Two-sided bounds for a Dirac particle in the Tietz potential

In the continuum in three dimensions (ħ = c = 1, unit mass), the radial Dirac equations are G′ + κG/r = (1 + E − V)F and F′ − κF/r = (1 − E + V)G, with V = −0.95/(r(1 + 0.08r)²). The less singular solution is taken at r = 0. Bound the lowest level above −1 for κ = −1 (1s1/2), κ = −2 (2p3/2) and κ = 1 (2p1/2). Errors are relative to the binding energy 1 − E.

Bounds are rounded outwards (lower ones down, upper ones up). Errors come from the printed numbers.

Eliminating F shows that Q = ∫[(G′ + κG/r)²/(1 + E − V) + (1 − E + V)G²] dr vanishes on an eigenfunction. Its denominator is positive for E > −1, as V ≤ 0. Completing the square with any guess y(r) for −F/G gives Q ≥ ∫(1 + y²)(L − E)G² dr, where L = V + (1 − y² + y′ − 2κy/r)/(1 + y²). So E ≥ inf L. Since Q falls as E rises, any G with Q < 0 at a trial energy under 1 puts a level below it (Talman's minimax). Averages are taken in G². From a simple start, and with coefficients from convex optimization, each step adds the term that does best and can be rounded and proved in interval arithmetic, with near ties going to the shorter formula. A few of the others, picked by rank, are compared with it, using unrounded and uncertified optima. The tables give L at a few radii, the lower bound's error, and the time to round and prove it. Errors are measured from the middle of a validated node count's interval.

Take κ = −1 (1s1/2). As V ≥ −0.95/r, E ≥ √(1 − 0.95²) ≥ 0.312 (25%).
1. With y = 0.73, L = V + (0.4671 + 1.46/r)/1.5329 ≥ 0.304, tightest at r = ∞.
2. Adding 1/(2 + r) removes 87% of the error. That gain would be 98% as large with e^(−0.5r) and 10% with r/(0.02 + r). With y = 0.63 + 0.21/(2 + r), y′ + 2y/r = 1.26/r + 0.21(4 + r)/(r(2 + r)²) and L ≥ 0.431, tightest at r ≈ 0.27 and ∞.
3. Adding e^(−r) removes 96% of the error. That gain would be 99.9% as large with r e^(−0.5r) and 37% with r/(0.2 + r). With y = 0.616 + 0.372/(2 + r) − 0.0778e^(−r), y′ + 2y/r = 1.232/r + 0.372(4 + r)/(r(2 + r)²) + 0.0778(r − 2)e^(−r)/r and L ≥ 0.44974, tightest at r ≈ 0.99.
4. Adding r/√(1 + r²) removes 48% of the error. That gain would be 35% as large with r e^(−5r) and 7.4% with r e^(−50r). With y = 0.63 + 0.383/(2 + r) − 0.09755e^(−r) − 0.0142r/√(1 + r²), y′ + 2y/r = 1.26/r + 0.383(4 + r)/(r(2 + r)²) + 0.09755(r − 2)e^(−r)/r − 0.0142(3 + 2r²)/(1 + r²)^(3/2) and L ≥ 0.45009, tightest at r ≈ 0.43, 1.2 and ∞.
A node count gives 0.45046501 < E < 0.45046502.
step | L(0.04) | L(0.25) | L(0.7) | L(1.5) | L(3) | error | time
1 | 0.517 | 0.462 | 0.448 | 0.435 | 0.416 | 27% | 20 ms
2 | 0.510 | 0.432 | 0.444 | 0.462 | 0.475 | 3.5% | 90 ms
3 | 0.45082 | 0.45003 | 0.44991 | 0.45039 | 0.45697 | 0.13% | 0.3 s
4 | 0.45088 | 0.45022 | 0.45015 | 0.45024 | 0.45511 | 0.068% | 0.4 s
G = r e^(−1.6r) has ⟨V⟩ ≈ −1.38312 and ⟨1.6²/(1.579 − V)⟩ ≈ 0.96208, whose sum is below −0.421, so E ≤ 0.579 (23%). G = r^0.31 e^(−0.922r) has ⟨V⟩ ≈ −2.687466446 and ⟨(0.69/r + 0.922)²/(1.450473 − V)⟩ ≈ 2.137933526, whose sum is below −0.549527, so E ≤ 0.450473 (0.0015%). The Schrödinger equation gives about 0.6768, rest mass included, which these bounds exclude even without the node count.

Take κ = −2 (2p3/2). As V ≥ −0.95/r, E ≥ √(1 − (0.95/2)²) ≥ 0.8799 (355%).
1. With y = 0.2539 − 0.1442r/(10 + r), y′ + 4y/r = 1.0156/r − 0.2884(25 + 2r)/(10 + r)² and L ≥ 0.97358, tightest at r ≈ 3.7 and 14.
2. Adding e^(−0.5r) removes 94% of the error. That gain would be 93% as large with r/(25 + r²). With y = 0.25421 − 0.14509r/(10 + r) − 0.001548e^(−0.5r), y′ + 4y/r = 1.01684/r − 0.29018(25 + 2r)/(10 + r)² + 0.000774(r − 8)e^(−0.5r)/r and L ≥ 0.9736234, tightest at r ≈ 2.8 and 8.4.
3. Adding r e^(−0.05r) removes 83% of the error. That gain would be 45% as large with 1/(5 + r). With y = 0.253979 − 0.14125r/(10 + r) − 0.0013159e^(−0.5r) − 0.00027307r e^(−0.05r), y′ + 4y/r = 1.015916/r − 0.2825(25 + 2r)/(10 + r)² + 0.00065795(r − 8)e^(−0.5r)/r + 0.0000136535(r − 100)e^(−0.05r) and L ≥ 0.97362575, tightest at r ≈ 3.4 and 8.7.
A node count gives 0.973626231 < E < 0.973626232.
step | L(1) | L(3.2) | L(5.7) | L(9.5) | L(20) | error | time
1 | 0.97504 | 0.973587 | 0.973604 | 0.973598 | 0.973625 | 0.18% | 0.1 s
2 | 0.9736279 | 0.9736237 | 0.9736246 | 0.9736240 | 0.973733 | 0.011% | 0.3 s
3 | 0.97362590 | 0.97362576 | 0.97362600 | 0.97362583 | 0.9736423 | 0.0018% | 0.5 s
G = r² e^(−0.42r) has ⟨V⟩ ≈ −0.110098 and ⟨0.42²/(1.9747 − V)⟩ ≈ 0.084782, whose sum is below −0.0253, so E ≤ 0.9747 (4.1%). G = r^1.61 e^(−0.339r) has ⟨V⟩ ≈ −0.11173035 and ⟨(0.39/r + 0.339)²/(1.973705 − V)⟩ ≈ 0.08543498, whose sum is below −0.026295, so E ≤ 0.973705 (0.30%).

Take κ = 1 (2p1/2).
1. With y = −0.04 − 1.1e^(−r), y′ − 2y/r = 0.08/r + 1.1(2 + r)e^(−r)/r and L ≥ 0.8925, tightest at r ≈ 2.8.
2. Adding 1/(1 + r) removes 64% of the error. That gain would be 58% as large with r/(0.5 + r). With y = 0.21 − 0.35e^(−r) − 1.06/(1 + r), y′ − 2y/r = −0.42/r + 0.35(2 + r)e^(−r)/r + 1.06(2 + 3r)/(r(1 + r)²) and L ≥ 0.9148, tightest at r ≈ 3.1 and ∞.
3. Adding r/(5 + r) removes 95% of the error. That gain would be 95% as large with 1/(10 + r). With y = 0.6 + 0.156e^(−r) − 2.126/(1 + r) − 0.4392r/(5 + r), y′ − 2y/r = −1.2/r − 0.156(2 + r)e^(−r)/r + 2.126(2 + 3r)/(r(1 + r)²) + 0.4392(5 + 2r)/(5 + r)² and L ≥ 0.92676, tightest at r ≈ 1.7 and 4.9.
A node count gives 0.927410 < E < 0.927411.
step | L(0.2) | L(1) | L(2.5) | L(4.9) | L(9) | error | time
1 | 0.9281 | 0.9357 | 0.8940 | 0.9231 | 0.9701 | 48% | 70 ms
2 | 0.9674 | 0.9251 | 0.9164 | 0.9201 | 0.9306 | 17% | 0.2 s
3 | 0.92708 | 0.92761 | 0.92706 | 0.92677 | 0.92931 | 0.90% | 0.4 s
G = r² e^(−0.64r) has ⟨V⟩ ≈ −0.199955 and ⟨(3/r − 0.64)²/(1.9568 − V)⟩ ≈ 0.156673, whose sum is below −0.0432, so E ≤ 0.9568 (40%). G = r^0.56 e^(−0.32r) has ⟨V⟩ ≈ −0.431632 and ⟨(1.56/r − 0.32)²/(1.9297 − V)⟩ ≈ 0.361287, whose sum is below −0.0703, so E ≤ 0.9297 (3.2%).

Without the node counts, the best bounds above put E(−2) − E(−1) between 0.52315 and 0.52362, and E(1) − E(−2) between −0.0470 and −0.0439, which fixes the sign of this spin–orbit splitting.